A wire network of six cells at flux 1/8 per square

· · · 1 1
2 · · 3 ·
2 2 2 4 ·
2 2 2 4 5
6 · · · ·

Equal digits mark the unit squares of one cell, and thin wires follow the cells' outlines. With f = 1/8 flux quanta per square, bound the lowest eigenvalue λ of (−i d/ds − a)², where a is the vector potential along a wire and junctions are Kirchhoff. In a superconductor, λ sets the Little–Parks shift of Tc.

Bounds are rounded outwards (lower ones down, upper ones up). Percentages come from the printed bounds.

From the picture's lower left corner, the junctions are at A(3, 4), B(4, 4), C(3, 3), D(4, 3), E(4, 2), F(0, 1), G(1, 1), H(3, 1), I(4, 1). A ring of length P whose flux is δ from an integer costs at least (2πδ/P)². Share out each wire's kinetic energy among rings:

cells enclosed | wires | P | flux | level | share | share×level ≥
1 | AB AB′ | 6 | 1/4 | π²/144 | 1/10 | 0.0068
2 | CF CH FG GH | 12 | 7/8 | π²/2304 | 1/5 | 0.0008
3 | AB AC BD CD | 4 | 1/8 | π²/256 | 1/10 | 0.0038
5 | EI EI′ | 4 | 1/8 | π²/256 | 3/10 | 0.0115
6 | FG FG′ | 4 | 1/8 | π²/256 | 3/10 | 0.0115
1, 3 | AB′ AC BD CD | 8 | 3/8 | 9π²/1024 | 1/10 | 0.0086
4, 5 | CD CH DE EI′ HI | 8 | 3/8 | 9π²/1024 | 1/10 | 0.0086
3, 4, 5 | AB AC BD CH DE EI′ HI | 10 | 1/2 | π²/100 | 1/10 | 0.0098
1, 2, 3, 4 | AB′ AC BD CF DE EI FG GH HI | 20 | 3/2 | π²/400 | 2/5 | 0.0098
2, 4, 5, 6 | CD CF DE EI′ FG′ GH HI | 18 | 11/8 | π²/576 | 1/10 | 0.0017
2, 3, 4, 5, 6 | AB AC BD CF DE EI′ FG′ GH HI | 20 | 3/2 | π²/400 | 3/10 | 0.0074

No wire's shares may exceed 1 in all, and each wire collects share×level from every ring through it. The phase θ is for later.

wire | cells beside it | ℓ | θ = 2πf∫x dy | share used | cost per probability
AB | 1, 3 | 1 | 0 | 3/5 | 0.0068 + 0.0038 + 0.0098 + 0.0074 = 0.0278
AB′ | 1 | 5 | −π/2 | 3/5 | 0.0068 + 0.0086 + 0.0098 = 0.0252
AC | 3 | 1 | −3π/4 | 1 | 0.0038 + 0.0086 + 0.0098 + 0.0098 + 0.0074 = 0.0394
BD | 3 | 1 | −π | 1 | 0.0038 + 0.0086 + 0.0098 + 0.0098 + 0.0074 = 0.0394
CD | 3, 4 | 1 | 0 | 2/5 | 0.0038 + 0.0086 + 0.0086 + 0.0017 = 0.0227
CF | 2 | 7 | π/4 | 1 | 0.0008 + 0.0098 + 0.0017 + 0.0074 = 0.0197
CH | 2, 4 | 2 | −3π/2 | 2/5 | 0.0008 + 0.0086 + 0.0098 = 0.0192
DE | 4 | 1 | −π | 1 | 0.0086 + 0.0098 + 0.0098 + 0.0017 + 0.0074 = 0.0373
EI | 4, 5 | 1 | −π | 7/10 | 0.0115 + 0.0098 = 0.0213
EI′ | 5 | 3 | −5π/4 | 9/10 | 0.0115 + 0.0086 + 0.0098 + 0.0017 + 0.0074 = 0.0390
FG | 2, 6 | 1 | 0 | 9/10 | 0.0008 + 0.0115 + 0.0098 = 0.0221
FG′ | 6 | 3 | π/4 | 7/10 | 0.0115 + 0.0017 + 0.0074 = 0.0206
GH | 2 | 2 | 0 | 1 | 0.0008 + 0.0098 + 0.0017 + 0.0074 = 0.0197
HI | 4 | 1 | 0 | 1 | 0.0086 + 0.0098 + 0.0098 + 0.0017 + 0.0074 = 0.0373

The cheapest wire bounds the whole, so λ ≥ 0.0192, set by CH. From above, London's trial state has constant modulus. If its phase winds (0, 1, 0, 0, 0, 0) times around the cells, its loop currents 2πj obey Kirchhoff's equations, with lengths as resistances and winding − flux as the source:

6j₁ − j₃ = −1/4
12j₂ − 2j₄ − j₆ = 1 − 7/8
−j₁ + 4j₃ − j₄ = −1/8
−2j₂ − j₃ + 6j₄ − j₅ = −1/4
−j₄ + 4j₅ = −1/8
−j₂ + 4j₆ = −1/8

Thus j ≈ (−0.0515, −0.0022, −0.0591, −0.0600, −0.0462, −0.0318), and Σj×(right side) ≈ 0.04474. Times 4π², over the total length 30, this gives λ ≤ 0.05888. The windings (1, 1, 0, 0, 0, 0) give the next-lowest value, 0.1527.

Solving on each wire gives an exact count. The levels below k² number Σ⌊kℓ/π⌋ plus the negative pivots of the Hermitian matrix with diagonal Σ cot kℓ and off-diagonals −Σexp(iθ)/sin kℓ.

Here every kℓ is below π, so only the pivots count.

k | pivots, A to I | count
0.2099 | 9.96, 7.52, 8.67, 7.22, 7.57, 5.96, 2.03, 3.80, 0.0052 | 0
0.21 | 9.96, 7.51, 8.66, 7.21, 7.56, 5.96, 2.03, 3.79, −0.0064 | 1

The count gives 0.044058 ≤ λ ≤ 0.044100. The rings reach 44% of that upper bound, and London's exceeds it by 34%.

The three methods at this and other fields:

flux f | rings' bound, best shares | λ | London's bound | windings
1/12 | 0.0198 | 0.0368 to 0.0369 | 0.0382 | (0, 1, 0, 0, 0, 0)
1/8 | 0.0203 | 0.044058 to 0.044100 | 0.0589 | (0, 1, 0, 0, 0, 0)
1/6 | 0.0385 | 0.0695 to 0.0696 | 0.121 | (0, 1, 0, 0, 0, 0)
1/4 | 0.0359 | 0.0906 to 0.0907 | 0.156 | (1, 2, 0, 1, 0, 0)
1/3 | 0.0277 | 0.107 to 0.108 | 0.147 | (1, 2, 0, 1, 0, 0)
5/12 | 0.0220 | 0.102 to 0.103 | 0.173 | (1, 3, 0, 1, 0, 0)
1/2 | 0.0610 | 0.121 to 0.122 | 0.267 | (1, 4, 0, 1, 1, 0)